LiH³⁺ at a bond length of 5, lowest π state: finding a lower bound with a short, complete proof

An electron moves around two fixed nuclei on the z axis: A, of charge 3, at z = −2.5, and B, of charge 1, at z = 2.5. Its distances are a from A and b from B. E is the lowest level with angular momentum 1 about the z axis. In atomic units, without the constant Coulomb energy between A and B,
  H = −∇²/2 + V, with V = −3/a − 1/b.
A large variational calculation gives E ≈ −1.32105 (computed), and the continuum for this symmetry starts at 0. The task is to prove a lower bound without a basis set, and to find an upper bound.

Use the prolate spheroidal coordinates λ = (a + b)/5 and μ = (a − b)/5, and let p = λ² − μ², so that λ ≥ 1, −1 ≤ μ ≤ 1 and V = 4μ/(5p) − 8λ/(5p). The lowest state is unique and has no nodes beyond those that its symmetry forces, so it is χ times a function of λ and μ, where χ = x + iy. As ∇²χ = 0, ∇²(χf) = χΔf, where Δf = ∇²f + 2∇χ·∇f/χ. Then
  |∇λ|² = 4(λ² − 1)/(25p), |∇μ|² = 4(1 − μ²)/(25p), ∇λ·∇μ = 0, Δλ = 16λ/(25p), Δμ = −16μ/(25p).

The local energy of φ = χ exp(−S) is
  W = Hφ/φ = V + ΔS/2 − |∇S|²/2.
For any state ψ of this form, integration by parts gives ⟨ψ|H − W|ψ⟩ = ∫|∇ψ − ψ∇φ/φ|²/2 ≥ 0, so E ≥ inf W (Barta's inequality). Here S must be finite inside the region. It may have cusps, but no kink across a surface, which would add a delta function to W. To be checked by hand, the proof must be short, so allow at most 20 terms in the numerator of W minus a constant, as one fraction in λ and μ. Limits are for ε → 0⁺. Proved bounds are rounded outwards, the window comes from the printed bounds, and its percentage is rounded up.

A beam search adds simple terms to S one at a time, within that limit, with constants sized from the variational calculation. At each step it keeps up to three forms of S, judged by their gap to the computed E and the length of the numerator, and in all it tries about 55. The steps below retrace the start of the winning form, and show in hindsight that all but the last fall short of the final bound. Each new term is compared with others that are picked afterwards, from those that do clearly worse, or from the best few of those that are too long for the search.

Start with S = αλ + βμ, for which
  W = −2α²(λ² − 1)/(25p) − 2β²(1 − μ²)/(25p) + 8(α − 5)λ/(25p) + 4(5 − 2β)μ/(25p).
A search over simple configurations finds a few that bound inf W from above.
  At λ = 1 + ε, μ = 1 (at B), εW tends to C₁ = 4α/25 − 4β/25 − 2/5, which must not be negative.
  At λ = 1.5, μ = −1 (on the axis, 1.3 from A), W is W₁ = −2α²/25 + 48α/125 + 32β/125 − 64/25.
So inf W ≤ W₁ + 8C₁/5 = −2α²/25 + 16α/25 − 16/5 = −48/25 − 2(α − 4)²/25. Whatever the coefficients, that is at most −1.92.

Some candidates for a term γf, with all the coefficients optimized (computed):
  f | terms in the numerator | best γ | inf W
  μ²/(3 + λ) | 24 | −2.8 | −1.361
  μ³ | 8 | no gain (meaning under about 1% of what is left to gain)
  ln(3 + λ² − μ²) | 22 | 2.2 | −1.447
  ln(2 − μ) | 11 | 3.6 | −1.333
  μ⁴/λ² | 15 | −0.65 | −1.465
Another candidate within the limit, 1/(2 − μ), does better at this step. But the winning form has f = ln(2 − μ), for which Δf = (16μ/(2 − μ) − 4(1 − μ²)/(2 − μ)²)/(25p), so that S = αλ + βμ + γ ln(2 − μ) and
  W = −2α²(λ² − 1)/(25p) + 8(α − 5)λ/(25p) + 4(5 − 2β)μ/(25p) + 8γμ/(25p(2 − μ)) − 2γ(1 − μ²)/(25p(2 − μ)²) − 2(1 − μ²)(β − γ/(2 − μ))²/(25p).
A search over simple configurations finds a few that bound inf W from above.
  At λ = 1.25, μ = −0.75 (1.3 from A), W is W₁ = −9α²/200 − 7β²/200 + 7βγ/275 − 14γ²/3025 + 2α/5 + 6β/25 − 278γ/3025 − 13/5.
  At λ = 1.5, μ = −1 (on the axis, 1.3 from A), W is W₂ = −2α²/25 + 48α/125 + 32β/125 − 32γ/375 − 64/25.
  At λ = 1.75, μ = −1 (on the axis, 1.9 from A), W is W₃ = −2α²/25 + 224α/825 + 128β/825 − 128γ/2475 − 96/55.
  At λ = 2, μ = 1 (on the axis, 2.5 from B), W is W₄ = −2α²/25 + 16α/75 − 8β/75 + 8γ/75 − 4/5.
So inf W ≤ 15316W₁/17625 + 3W₂/50 + W₃/50 + 899W₄/17625 = −43697α²/881250 − 26803β²/881250 + 107212βγ/4846875 − 214424γ²/53315625 + 1125296α/2908125 + 644384β/2908125 − 2577536γ/31989375 − 160832/64625, which is concave. Whatever the coefficients, that is at most −1.3302.

Some candidates for a term δf, with all the coefficients optimized (computed):
  f | terms in the numerator | best δ | inf W
  ln(λ) | 17 | −0.15 | −1.3289
  μ⁵ | 19 | −0.014 | −1.3295
  μ²/(3 + λ) | 38 | 0.61 | −1.3277
  μ⁴ | 17 | 0.025 | −1.3293
  ln(1 + λ + μ) | 25 | −0.13 | −1.3295
  μ³ | 15 | −0.040 | −1.3278
The winning form has f = μ³, for which Δf = 24(μ − 3μ³)/(25p), so that S = αλ + βμ + γ ln(2 − μ) + δμ³.
The winning form has one more term, μ⁵, which raises inf W to about −1.3266 (computed). But no short proof is found beyond this step, so stop here.
This step's optimum has α ≈ 3.85, β ≈ 5.00, γ ≈ 3.57 and δ ≈ −0.0403. To leave room to round the coefficients, aim for E ≥ −1.329. No short proof of that is found, so settle for E ≥ −1.33.

Round the coefficients to fractions one at a time, optimizing the rest again. Repeat with larger denominators, and keep the shortest proof found. With S = 3.85λ + 5μ + 3.57 ln(2 − μ) − 0.04μ³,
  p(V + 1.33) = 1.33λ² − 1.6λ + 0.8μ − 1.33μ²
  pΔS/2 = 1.232λ − 0.0192μ(1 − μ²) − 1.6μ + 0.0384μ³ + 1.1424μ/(2 − μ) − 0.2856(1 − μ²)/(2 − μ)²
  p|∇S|²/2 = 1.1858(λ² − 1) + 0.08(1 − μ²)(5 − 0.12μ² − 3.57/(2 − μ))²
The variables separate, as p(W + 1.33) = F + G with
  F = 1.1858 − 0.368λ + 0.1442λ²
  G = −0.8μ − 0.0192μ(1 − μ²) − 1.33μ² + 0.0384μ³ + 1.1424μ/(2 − μ) − 0.2856(1 − μ²)/(2 − μ)² − 0.08(1 − μ²)(5 − 0.12μ² − 3.57/(2 − μ))²
Numerically, F is lowest near λ = 1.28, at 0.9510, and G near μ = −1.00, at −0.9492. As p > 0, it is enough to prove F ≥ 0.95 and G ≥ −0.95.
Clearing the denominators of F,
  N = 5000(F − 0.95) = 1179 − 1840λ + 721λ²
Put λ = 1 + w, with w ≥ 0. Then
  N = 60 − 398w + 721w²
Rounding each coefficient down gives N ≥ 20Q, where
  Q = 3 − 20w + 35w²
    Its terms come closest to cancelling near w = 0.29, so try simple squares, including some that are small there, and choose among them by linear programming:
    = 5(2 − 7w)²/7 + 1/7
Clearing the denominators of G,
  M = 125000(0.95 + G)(2 − μ)² = 25851 + 44000μ − 49437μ² − 91032μ³ + 35510μ⁴ + 47208μ⁵ − 11568μ⁶ − 576μ⁷ + 144μ⁸
Put μ = 1 − 2v, with 0 ≤ v ≤ 1. Then
  M = 100 + 44356v + 724092v² − 2237056v³ + 1407200v⁴ + 839424v⁵ − 740352v⁶ − 73728v⁷ + 36864v⁸
    = 33000v²(1 − v²)(4 − 5v)² + 70v⁵(5 − 7v²)² + 2v²(1 − v)³(133627 + 1753v⁴) + 2(1 − v)⁴(50 + 22370v + 53599v² + 22729v³ + 12971v⁴) + 16v + 124v⁶ + 404v⁸ + 76v⁹
In the final forms, every term is a product of squares and of factors that are nonnegative in the allowed ranges, so W ≥ −1.33 everywhere, and E ≥ −1.33.

For an upper bound, try ψ = χP exp(−S), with S = αλ and P a polynomial. With the parameters optimized (computed), a constant polynomial gives −0.89202. Add up to three more terms, one at a time, for as long as each closes at least 5% of the gap to the computed E and leaves the working short.
For the first of them, 10 candidates are tried. The best, and a few of those that do clearly worse, would give:
  λ³: −0.89213
  μ: −1.08781
  λμ²: −0.92783
  μ⁴: −0.92376
  μ³: −1.04800
Keep μ.
The other nine are tried for the next term, and are listed in the same way:
  λ: −1.08781
  μ²: −1.23097
  λ²μ²: −1.20782
Keep μ².
The other eight are tried for the next term, and are listed in the same way:
  λ: −1.23097
  λμ²: −1.23097
  μ³: −1.29712
Keep μ³.

Take S = 15λ/4 and P = 1 − 3μ + 11μ² − 11μ³. By the variational principle E ≤ ⟨WP² + |∇P|²/2⟩/⟨P²⟩, where ⟨X⟩ is the mean of X with weight |χ|² exp(−2S). Here
  W = V + ΔS/2 − |∇S|²/2 = (45 − 16λ + 32μ − 45λ²)/(40p)
  P² = 1 − 6μ + 31μ² − 88μ³ + 187μ⁴ − 242μ⁵ + 121μ⁶
  |∇P|²/2 = 2(9 − 132μ + 673μ² − 1320μ³ + 407μ⁴ + 1452μ⁵ − 1089μ⁶)/(25p)
The volume element times |χ|² is proportional to (1 − μ²)(λ² − 1)(λ² − μ²), with μ from −1 to 1 and λ from 1 to ∞. Every integrand is then a polynomial times exp(−kλ), and the integrals Aₙ of λⁿ exp(−kλ) obey Aₙ = A₀ + nAₙ₋₁/k.
With the exact means, ⟨P²⟩ ≈ 22.50059 and ⟨WP² + |∇P|²/2⟩ ≈ −29.15186, which proves E ≤ −1.29560.

Together, −1.33 ≤ E ≤ −1.29560, a window of 0.0344. The continuum for this symmetry starts at 0, so the state is bound, and the window is at most 2.7% of its binding energy.